Consistent marginals for a spin-(1, ½, ½, ½) Heisenberg strip with four sites, one square and one pendant spin per cell

Each cell n ∈ ℤ has spins aₙ, bₙ, cₙ and dₙ of lengths 1, ½, ½ and ½ (ħ = 1), and

H = Σₙ [aₙ·bₙ + 0.5 (aₙ·cₙ + aₙ·dₙ + cₙ·aₙ₊₁ + dₙ·aₙ₊₁)].

Bound the ground-state energy per cell, e, by requiring a cluster's density matrix to look translation invariant.

Gaps and percentages come from the printed, rounded numbers, unless stated otherwise.

On the consecutive sites a₁, b₁, c₁, d₁, a₂, b₂, c₂, d₂ (written a₁…d₂), sharing each term equally among its copies gives

K = (1/2) (a₁·b₁ + a₂·b₂ + c₁·a₂ + d₁·a₂) + (1/4) (a₁·c₁ + a₂·c₂ + a₁·d₁ + a₂·d₂),

whose translates add up to H. The lowest sectors of K begin at −2.059 for total spin 0 (19 multiplets), −2.218303 for 1 (43) and −1.886 for 2 (40). So e ≥ −2.2184 (bounds are verified and rounded outwards). Averaged over translations, the true state has the same reduced density matrix (marginal) on a₁…d₁ and a₂…d₂, and minimizing ⟨K⟩ under that condition raises the bound to −2.1389. To see what matters, each row below requires one more operator to have the same mean on all its copies in the cluster. Each was picked for its gain and simplicity, from up to 13 tried at that step.

operator | copies' means in the previous optimal density matrix | e ≥ | part of the full gain so far | lost if only this row is dropped (from unrounded values)
aₙ·bₙ | −0.98, −0.82 | −2.1929 | 32% | 51%
aₙ·cₙ | −0.71, −0.51 | −2.1805 | 48% | 33%
aₙ·dₙ | −0.76, −0.49 | −2.1506 | 85% | 33%
bₙ·cₙ | 0.212, 0.231 | −2.1420 | 96% | 3%
bₙ·dₙ | 0.219, 0.228 | −2.1392 | 99.6% | 3%

The multipliers of these conditions add terms that cancel between translates. Rounded, they give the certificate

K′ = 0.25 a₁·b₁ + 0.75 a₂·b₂ + 0.5 a₂·c₂ + 0.5 a₂·d₂ + 0.5 c₁·a₂ + 0.5 d₁·a₂ − 0.5 b₁·c₁ + 0.5 b₂·c₂ − 0.5 b₁·d₁ + 0.5 b₂·d₂.

The lowest sectors of K′ begin at −2.141 for total spin 0, −2.1444 for 1 and −2.056 for 2. So e ≥ −2.1444. The last row's −2.1392 uses the multipliers before rounding, and the full −2.1389 uses all the conditions, in separate certificates.

Matrix-product states of bond dimension χ give e ≤ −1.975 (χ = 2), −2.088 (χ = 4) and −2.097 (χ = 8 to 32). The best product state found has −1.500, so the correlation energy is about 0.597. The table's three lower bounds impose no condition, equal means for the terms of H, and equal marginals. The gap from the third to −2.097 is given relative to the correlation energy.

best cluster tried of each length | states | no condition | terms of H | marginals | gap | time
a₁…a₂ | 72 | −2.425 | −2.425 | −2.425 | 55% | 0.1 s
c₁…d₂ | 96 | −2.152 | −2.152 | −2.152 | 9.2% | 0.1 s
b₁…d₂ | 192 | −2.152 | −2.152 | −2.150 | 8.9% | 0.1 s
a₁…d₂ | 576 | −2.2184 | −2.1506 | −2.1389 | 7.0% | 0.2 s
c₁…c₃ | 1152 | −2.182 | −2.1444 | −2.128 | 5.2% | 0.5 s
b₁…c₃ | 2304 | −2.182 | −2.1444 | −2.117 | 3.4% | 2 s
b₁…d₃ | 4608 | −2.127 | −2.122 | −2.112 | 2.5% | 7 s

Hence −2.112 ≤ e ≤ −2.097. The lower bound comes from the marginals on b₁…d₃, by a separate certificate that is not printed. On b₁…d₃, operators outside H close 40% of the gap left at −2.122.

uncertified mean | optimum on 8 spins | on 11 | trial state
aₙ·bₙ | −0.888 | −0.896 | −0.901
aₙ·cₙ | −0.632 | −0.605 | −0.598
aₙ·dₙ | −0.632 | −0.605 | −0.598
cₙ·aₙ₊₁ | −0.620 | −0.610 | −0.598
dₙ·aₙ₊₁ | −0.620 | −0.610 | −0.598
bₙ·cₙ | 0.223 | 0.217 | 0.214
bₙ·dₙ | 0.223 | 0.217 | 0.214

The optimum has entropy 1.64 bits on a₁…d₂ but 1.97 on a₁…d₁, a drop that no translation-invariant state can have.

With coefficient g on O = aₙ·cₙ + aₙ·dₙ + cₙ·aₙ₊₁ + dₙ·aₙ₊₁, equal marginals within b₁…d₃ and freshly optimized trial states with χ ≤ 16 give:

g | e ≥ | e ≤ | product state | gap | ⟨O⟩ at the optimum | in the trial state
0.25 | −1.5260 | −1.5204 | −1.0000 | 1.1% | −2.239 | −2.210
0.5 | −2.112 | −2.097 | −1.500 | 2.5% | −2.431 | −2.394
0.75 | −2.735 | −2.711 | −2.000 | 3.4% | −2.542 | −2.509
1 | −3.380 | −3.348 | −2.500 | 3.8% | −2.617 | −2.582
1.5 | −4.713 | −4.662 | −3.500 | 4.4% | −2.704 | −2.662